Delsarte–Yudin bounds for 14 particles on the sphere S⁵ with the dome-shaped repulsion max(0, 1 − (r/1.7)²)²

N = 14 classical particles lie on the unit sphere in ℝ⁶, and r is the chord between two. The energy E sums max(0, 1 − (r/1.7)²)² over all 91 pairs, and E₀ is its minimum. Particles may coincide.

Bounds are rounded outwards (lower ones down, upper ones up). Gaps and the slack on the trial come from the printed bounds.

Write max(0, 1 − (r/1.7)²)² as f(t), with t = x·y = 1 − r²/2. The zonal polynomials of S⁵ are P₁ = t, P₂ = (6t² − 1)/5, P₃ = (8t³ − 3t)/5, P₄ = (80t⁴ − 48t² + 3)/35, P₅ = (24t⁵ − 20t³ + 3t)/7, … By the addition theorem, each structure factor S_k = 1 + (1/7) Σ_pairs P_k(t) is a sum of squares. For h = Σ c_k P_k,
E = 98 c₀ − 7 h(1) + Σ_pairs (f − h) + 7 Σ_(k≥1) c_k S_k,
so E₀ ≥ 98 c₀ − 7 h(1) if h ≤ f and c₁, c₂, … ≥ 0. Numerically f = 0.171 + 0.442 P₁ + 0.365 P₂ + 0.0478 P₃ − 0.0447 P₄ + 0.0234 P₅ + 0.00296 P₆ + … The negative P₄ term rules out h = f.

Linear programs find h, and interval arithmetic proves h ≤ f. The dual optimum (uncertified) gives a particle w partners at each contact point t, and its first negative S_k shows the least degree worth trying next.
degree | t (w) with w ≥ 0.01 | f(t) | lower bound | next S_k ≤ −0.002 (k ≤ 14) | seconds
1 | −0.077 (13) | 0.065 | 5.90 | S₂ = −1.5 | 0.04
2 | −1 (1.3), 0.028 (11.7) | 0, 0.107 | 8.749 | S₃ = −0.52 | 0.04
3 | −1 (1.2), 0 (11.7), 1 (0.17) | 0, 0.095, 1 | 8.911 | – | 0.03

The best of 300 descents has, numerically, the same distances around every particle. Its pairs lie at t = −1 (×7), −1/6 (×42), 1/6 (×42), where f = 0, 0.03710, 0.1792. Its S_k start 0, 0, 0, 2.6, 0, 1.9. Its verified energy gives 8.911 ≤ E₀ ≤ 9.084. Random positions average 15.587, so the correlation energy (the amount that the upper bound saves) is 6.503. Relative to the correlation energy, the gap is 49% at degree 1, 5.2% at 2 and 2.7% at 3.

A short certificate is exactly
h = 0.16235 + 0.4539 P₁ + 0.3376 P₂ + 0.0461 P₃,
with h ≤ f proved on 12 subintervals. It has h(1) = 0.99995 against f(1) = 1, so E₀ ≥ 8.910. Its slack on the trial is 0.174. From unrounded values, the S_k supply under 0.1% of that. The table shares out the rest, assigning the trial's pairs to the nearest local minimum of f − h.
t | P₁, P₂, P₃ | f | h | pairs | share of slack
−1 | −1, 1, −1 | 0 | −0.00005 | 7 | 0.2%
0 | 0, −0.2, 0 | 0.09484 | 0.09483 | 84 | 99.8%
1 | 1, 1, 1 | 1.00000 | 0.99995 | 0 | 0%

The same h gives E₀ ≥ 0.081175N² − 0.499975N for every N.
N | lower | upper
12 | 5.689500 | 5.690306
13 | 7.218 | 7.412
14 | 8.910 | 9.084
15 | 10.764 | 11.085
16 | 12.781 | 13.177